The anatomy of a DQG certificate for H₃GeAsH₂, (6e, 6o)

The model geometry is Cs, with these bond lengths in Å: Ge–As 2.43; Ge–H1 1.54; Ge–H2, Ge–H3 1.54; As–H4, As–H5 1.52. Angles: H1–Ge–As 113°, H2–Ge–As 108°, H4–As–Ge 92°. Dihedrals: H1–Ge–As–H4 46°, H2–Ge–As–H4 167°, H3–Ge–As–H4 −75°. H is the Coulomb Hamiltonian of 6 electrons in the 6 natural orbitals of a ¹A′ CASSCF/cc-pVDZ solution, with 32 inner orbitals (23 a′, 9 a″) kept full. This finite model is defined by its integrals in double precision, and its lower bounds say nothing about the continuum.

Orbitals (Cs labels; main atomic weights):
1 (a′): σ(Ge–H); Ge 4s 34%, H2/H3 1s 31%, H1 1s 16%
2 (a″): σ(Ge–H2, Ge–H3); H2/H3 1s 57%, Ge 4p 42%
3 (a′): σ(Ge–H1); Ge 4p 41%, H1 1s 38%
4 (a′): σ*(Ge–H); Ge 4s 38%, H2/H3 1s 31%
5 (a″): σ*(Ge–H2, Ge–H3); Ge 4p 53%, H2/H3 1s 41%
6 (a′): σ*(Ge–H1); Ge 4p 54%, H1 1s 26%

The determinant Φ with occupations |222000⟩ lies at −4312.4081 hartree. E is H's lowest singlet eigenvalue, in millihartree (mEh) from there, and −E will be called the correlation energy. Which spin and symmetry blocks of the D, Q and G conditions carry the lower bound, and which squares hold its slack?

Energy bounds are rounded outwards (lower ones down, upper ones up). The gaps and percentages that follow come from the printed numbers, except the channels' shares in Φ and Ψ, which are rounded to add up to 100%.

⟨H⟩ is linear in the one- and two-electron density matrices (the moments), so its minimum under conditions that every state obeys is a lower bound, here certified in interval arithmetic. The minimizing moments are called the optimum. With annihilators a, occupations n = a†a and their total N, ⟨B†B⟩ ≥ 0 for any linear combination B of monomials aa (D), a†a† (Q) or a†a (G). For aaa (T1) or a†aa (T2), the three-electron terms cancel in ⟨B†B + BB†⟩ ≥ 0. T2′ is ⟨B†B + CC†⟩ ≥ 0, where C is of type a†aa and B adds single annihilators to it. The moments are spin-invariant, and obey the sum rules ⟨X(N − 6)⟩ = ⟨XS_z⟩ = 0 for X = 1 or a†a. So the 6 electrons form 6 singlet and 9 triplet pairs, as do the 6 holes. The singlet operators are P(p,q) = (a_p↑a_q↓ + a_q↑a_p↓)/√2, P(p,p) = a_p↑a_p↓ and C(p,q) = (a†_p↑a_q↑ + a†_p↓a_q↓)/√2, and the triplets are represented by R(p,q) = a_p↑a_q↑ and M(p,q) = a†_p↑a_q↓. Each condition thus splits into a singlet and a triplet channel, which are matrices with a row for each operator.

Full CI (95 ¹A′ functions) gives a state Ψ with the leading weights |222000⟩ 0.967, |121101⟩ 0.0047, |112110⟩ 0.0044, |202020⟩ 0.0033, |220002⟩ 0.0030, |211110⟩ 0.0029 and occupations 1.984, 1.975, 1.974, 0.029, 0.019, 0.019. Ψ proves E ≤ −43.5557 and is numerically exact, so a lower bound's gap to that is its own slack. DQG gives E ≥ −46.39 in 0.05 s, a gap of 2.8343 mEh, or 6.5% of the correlation energy.

The multipliers found write H − L = Σ w B†B, with L the bound and w ≥ 0 in mEh, up to the sum rules and the spin average. So in Φ the squares add up to −L = 46.39 mEh. These are the largest, with the leading terms of each normalized B (all such details are uncertified).
block | terms of B that annihilate Φ | its other terms | w | ⟨B†B⟩ in Φ | product
G triplet A′ | 0.67 M(2,5) − 0.50 M(3,6) − 0.40 M(1,4) + … | −0.08 M(5,2) + 0.07 M(6,3) + 0.06 M(4,1) + 0.01 M(4,3) + … | 595 | 0.014 | 8.33
Q singlet A′ | 0.56 P†(1,1) + 0.50 P†(2,2) + 0.49 P†(3,3) + … | 0.07 P†(4,4) + 0.06 P†(5,5) + 0.06 P†(6,6) | 436 | 0.013 | 5.67
D singlet A′ | 0.77 P(4,4) + 0.46 P(5,5) + 0.40 P(6,6) + … | 0.08 P(2,2) + 0.07 P(3,3) + 0.07 P(1,1) + … | 291 | 0.015 | 4.37
G triplet A′ | 0.52 M(3,6) − 0.47 M(1,6) − 0.41 M(3,4) + … | 0.06 M(4,3) − 0.04 M(6,3) + 0.03 M(6,1) − 0.01 M(4,1) | 624 | 0.0068 | 4.24
That is 49% of the sum.

In Ψ they add up to the gap, and the bound would be exact if every B annihilated Ψ. These are the largest there.
block | terms of B that annihilate Φ | its other terms | w | ⟨B†B⟩ in Ψ | product
G singlet A″ | 0.54 C(5,6) − 0.51 C(6,5) − 0.35 C(2,3) + … | 0.02 C(6,2) + 0.02 C(5,3) | 70.5 | 0.0059 | 0.416
G singlet A″ | 0.52 C(1,2) − 0.51 C(4,5) + 0.31 C(2,3) + … | −0.02 C(6,2) + 0.02 C(5,3) − 0.01 C(4,2) | 629 | 0.00034 | 0.214
G triplet A′ | 0.67 M(2,5) − 0.50 M(3,6) − 0.40 M(1,4) + … | −0.08 M(5,2) + 0.07 M(6,3) + 0.06 M(4,1) + 0.01 M(4,3) + … | 595 | 0.00035 | 0.208
G singlet A′ | 0.53 C(4,6) + 0.52 C(1,3) + 0.28 C(6,4) + … | 0.29 C(2,2) − 0.29 C(3,3) + … | 634 | 0.00032 | 0.203
That is 37% of the sum.

Each channel's share of those two sums, over all its squares before rounding, and the bound without it:
channel | rows | in Φ | in Ψ | E ≥ without it | factor on the gap
D singlet | 21 | 18% | 7% | −47.35 | ×1.34
D triplet | 15 | < 1% | < 1% | −46.43 | ×1.01
Q singlet | 21 | 27% | 18% | −47.94 | ×1.55
Q triplet | 15 | < 1% | < 1% | −46.39 | ×1.00
G singlet | 36 | 18% | 41% | −53.57 | ×3.53
G triplet | 36 | 37% | 34% | −51.16 | ×2.68

Without the G singlet, the optimum violates G, for example on orbitals 1 [σ(Ge–H)], 3 [σ(Ge–H1)], 4 [σ*(Ge–H)] and 6 [σ*(Ge–H1)]. Take B₁ = a†₆↑a₃↑, B₂ = a†₄↓a₁↓ and B₃ = a†₁↑a₄↑.
rounded mean of | Ψ | optimum
B₁†B₁ = n₃↑(1−n₆↑) = n₃↑ − n₃↑n₆↑ | 0.983 | 0.986
B₂†B₂ = n₁↓(1−n₄↓) = n₁↓ − n₁↓n₄↓ | 0.982 | 0.985
B₃†B₃ = (1−n₁↑)n₄↑ = n₄↑ − n₁↑n₄↑ | 0.004 | 0.012
B₁†B₂ = a†₃↑a₆↑a†₄↓a₁↓ = −a†₃↑a†₄↓a₆↑a₁↓ | 0.000 | 0.000
B₁†B₃ = a†₃↑a₆↑a†₁↑a₄↑ = a†₁↑a†₃↑a₆↑a₄↑ | −0.001 | −0.104
B₂†B₃ = a†₁↓a₄↓a†₁↑a₄↑ = a†₁↑a†₁↓a₄↓a₄↑ | −0.040 | −0.110
For B = B₁ + B₂ + 7B₃, the last column gives ⟨B†B⟩ = 0.986 + 0.985 + 49×0.012 + 2×0.000 − 14×0.104 − 14×0.110 = −0.437, against 1.587 in Ψ.

Without the G triplet, the optimum violates G, for example on orbitals 2 [σ(Ge–H2, Ge–H3)], 3 [σ(Ge–H1)], 5 [σ*(Ge–H2, Ge–H3)] and 6 [σ*(Ge–H1)]. Take B₁ = a†₅↑a₂↓, B₂ = a†₆↑a₃↓ and B₃ = a†₂↑a₅↓.
rounded mean of | Ψ | optimum
B₁†B₁ = n₂↓(1−n₅↑) = n₂↓ − n₂↓n₅↑ | 0.9839 | 0.9863
B₂†B₂ = n₃↓(1−n₆↑) = n₃↓ − n₃↓n₆↑ | 0.9835 | 0.9860
B₃†B₃ = (1−n₂↑)n₅↓ = n₅↓ − n₂↑n₅↓ | 0.0060 | 0.0107
B₁†B₂ = a†₂↓a₅↑a†₆↑a₃↓ = −a†₂↓a†₆↑a₅↑a₃↓ | −0.0029 | −0.0001
B₁†B₃ = a†₂↓a₅↑a†₂↑a₅↓ = −a†₂↑a†₂↓a₅↓a₅↑ | 0.0575 | 0.0987
B₂†B₃ = a†₃↓a₆↑a†₂↑a₅↓ = a†₂↑a†₃↓a₆↑a₅↓ | −0.0234 | −0.0620
For B = B₁ − B₂ − 11B₃, the last column gives ⟨B†B⟩ = 0.9863 + 0.9860 + 121×0.0107 + 2×0.0001 − 22×0.0987 − 22×0.0620 = −0.2682, against 0.9194 in Ψ.

Without the Q singlet, the optimum violates Q, for example on orbitals 2 [σ(Ge–H2, Ge–H3)], 3 [σ(Ge–H1)] and 5 [σ*(Ge–H2, Ge–H3)]. Take B₁ = a†₅↑a†₅↓, B₂ = a†₃↑a†₃↓ and B₃ = a†₂↑a†₂↓.
rounded mean of | Ψ | optimum
B₁†B₁ = (1−n₅↑)(1−n₅↓) = 1 − n₅↑ − n₅↓ + n₅↑n₅↓ | 0.9855 | 0.9852
B₂†B₂ = (1−n₃↑)(1−n₃↓) = 1 − n₃↑ − n₃↓ + n₃↑n₃↓ | 0.0079 | 0.0070
B₃†B₃ = (1−n₂↑)(1−n₂↓) = 1 − n₂↑ − n₂↓ + n₂↑n₂↓ | 0.0077 | 0.0069
B₁†B₂ = a₅↓a₅↑a†₃↑a†₃↓ = a†₃↑a†₃↓a₅↓a₅↑ | −0.0185 | −0.0300
B₁†B₃ = a₅↓a₅↑a†₂↑a†₂↓ = a†₂↑a†₂↓a₅↓a₅↑ | −0.0575 | −0.0685
B₂†B₃ = a₃↓a₃↑a†₂↑a†₂↓ = a†₂↑a†₂↓a₃↓a₃↑ | 0.0032 | −0.0042
For B = B₁ + 6B₂ + 8B₃, the last column gives ⟨B†B⟩ = 0.9852 + 36×0.0070 + 64×0.0069 − 12×0.0300 − 16×0.0685 − 96×0.0042 = −0.1804, against 0.9279 in Ψ.

Without the D singlet, the optimum violates D, for example on orbitals 3 [σ(Ge–H1)] and 4 [σ*(Ge–H)]. Take B₁ = a₃↓a₃↑ and B₂ = a₄↓a₄↑.
rounded mean of | Ψ | optimum
B₁†B₁ = n₃↑n₃↓ | 0.9821 | 0.9835
B₂†B₂ = n₄↑n₄↓ | 0.0070 | 0.0016
B₁†B₂ = a†₃↑a†₃↓a₄↓a₄↑ | −0.0532 | −0.0561
In the last column the cross term's size exceeds the Cauchy–Schwarz limit √(0.9835×0.0016) = 0.0397. For B = B₁ + 13B₂, ⟨B†B⟩ = 0.9835 + 169×0.0016 − 26×0.0561 = −0.2047, against 0.7819 in Ψ.

Dropping a single symmetry block of G gives these lower bounds, and factors on the gap.
symmetry | rows | singlet | triplet
A′ | 20 | −52.69 (×3.22) | −50.79 (×2.55)
A″ | 16 | −47.64 (×1.44) | −47.46 (×1.38)

Adding three-index channels to DQG, one at a time:
added | rows | E ≥ | gap closed | seconds
T1 doublet | 70 | −43.807 | 91% | 0.08
T1 quartet | 20 | −45.84 | 19% | 0.05
T2′ doublet | 222 | −43.5669 | 99.6% | 0.3
T2′ quartet | 90 | −43.895 | 88% | 0.08
all four | 402 | −43.5669 | 99.6% | 0.4